Band bottom of a body-centred cubic array of quantum dots with space group Im3̄m

A particle in the infinite continuum has H = −∇²/(4π²) + V. The cell is spanned by perpendicular vectors of length 1, with the extra translation (1/2, 1/2, 1/2). With centres in fractional coordinates, V = −3 in a ball of radius 0.35 centred at (0, 0, 0); and V = 0 elsewhere. Bound its least energy E₀.

Bounds are rounded outwards (lower ones down, upper ones up), and each term in a sum's upper bound is rounded up. Percentage widths come from the printed numbers.

The balls fill f = 2×(4π/3)×0.35³ ≈ 0.3592 of the cell. So ⟨V⟩ ≈ −1.0776, its variance is σ² ≈ 2.072, and −3 ≤ E₀ ≤ −1.077. Wave vectors are listed in the reciprocal basis, so exp(2πi G·r) is periodic for integers G = (h, j, l) with h + j + l even, and |G|² = h² + j² + l². The ground state is periodic, and every wave but the constant has kinetic energy t = |G|² ≥ 2. Temple's bound is ⟨V⟩ − σ²/(2 − 3 − ⟨V⟩) ≥ −27.8, no better than min V. Capping all those t at 2 lowers H to 2 + V minus 2 times the projector on the constant. So E is a lower bound if 2 + V − E is positive, with harmonic mean at least 2. At E = −2.051 that mean is 1/(0.3592/1.051 + 0.6408/4.051) ≈ 2.0002.

The Fourier coefficients are V(G) = V f F S, where F = 3(sin x − x cos x)/x³ at x = 2π|G| × radius, and S is the mean of exp(−2πi G·r) over the centres. Let w sum |V(G)|² over a set of equivalent G, so that by Parseval the w total σ². Off the constant, H ≥ t − 3, so by the Schur complement any E below −1 with Σ w/(t − 3 − E) ≤ ⟨V⟩ − E is a lower bound. Try E = −2.248, with F and w calculated from unrounded values:

G | count | t | x | F | S | w | w/(t − 0.752) ≤
(1, 1, 0) | 12 | 2 | 3.11 | 0.313 | 1 | 1.3665 | 1.0950
(2, 0, 0) | 6 | 4 | 4.40 | 0.014 | 1 | 0.00144 | 0.0005
(2, 1, 1) | 24 | 6 | 5.39 | −0.080 | 1 | 0.1763 | 0.0336
(2, 2, 0) | 12 | 8 | 6.22 | −0.078 | 1 | 0.0852 | 0.0118
(3, 1, 0) | 24 | 10 | 6.95 | −0.043 | 1 | 0.0516 | 0.0056
(2, 2, 2) | 8 | 12 | 7.62 | −0.005 | 1 | 0.000280 | 0.0001
(3, 2, 1) | 48 | 14 | 8.23 | 0.021 | 1 | 0.0251 | 0.0019
(4, 0, 0) | 6 | 16 | 8.80 | 0.034 | 1 | 0.00803 | 0.0006

The remaining 0.358, or 17% of σ², has t ≥ 18 and adds at most 0.0208. The total, 1.1699, is under ⟨V⟩ − E ≥ 1.1704, so E₀ ≥ −2.248, which is worse than −2.051.

In real space, cut out a ball of radius 0.433 around each dot, with a free (Neumann) wall, which can only lower the energy. These don't overlap, and H ≥ 0 between them. At E = −2.044 the radial solution sin(qr)/r has q ≈ 6.1434, no node, and u′/u ≈ −6.877 at r = 0.35. The outer solution, with decay rate 8.983 and no slope at the wall, has the lower value −6.884 there. Joined, they make a positive u with Hu ≥ Eu, so E₀ ≥ −2.044, which is better than −2.051.

Now keep all waves below t = Λ, and write [g] for a function's matrix in them. Schur's bound subtracts ([V²] − [V]²)/(Λ − 3 − E) from [V]. Capping the kinetic energy at Λ replaces [V] by [1/(Λ + V − E)]⁻¹ − Λ + E, since a positive g is at least [1/g]⁻¹. Either way, E is a lower bound if t plus that matrix has no eigenvalue below E.

waves | Λ | Ritz (upper) | Schur | capped | width/(⟨V⟩ − E₀) | time
1 | 2 | −1.07 | −2.48 | −2.06 | 124% | 5 ms
13 | 4 | −1.83 | −2.03 | −1.95 | 15% | 5 ms
55 | 10 | −1.866 | −1.905 | −1.898 | 4.0% | 10 ms
141 | 18 | −1.873 | −1.889 | −1.888 | 1.9% | 43 ms
381 | 34 | −1.8773 | −1.8828 | −1.8825 | 0.65% | 0.3 s
959 | 62 | −1.8786 | −1.8807 | −1.8806 | 0.25% | 2.8 s

So −1.8806 ≤ E₀ ≤ −1.8786. The table's percentages take ⟨V⟩ − E₀ as 0.801. From 141 waves on, the width falls about as Λ^−1.6. The Ritz state has kinetic energy 0.63, and 84% of its weight in the balls, which fill 36%.

Second-order perturbation theory has Σw/t ≈ 0.6833 + 0.0004 + 0.0294 + 0.0107 + 0.0052 + 2×10⁻⁵ + 0.0018 + 0.0005, plus at most 0.0199. Its energy, in [−1.829, −1.808], is provably too high.

At other strengths:

V scaled by | ⟨V⟩ | capped, one wave | E₀ from 381 waves
−1 | 1.078 | 0.476 | [0.6078, 0.6130]
0.25 | −0.269 | −0.340 | [−0.3201, −0.3196]
1 | −1.078 | −2.051 | [−1.8825, −1.8773]
4 | −4.310 | −10.799 | [−10.435, −10.409]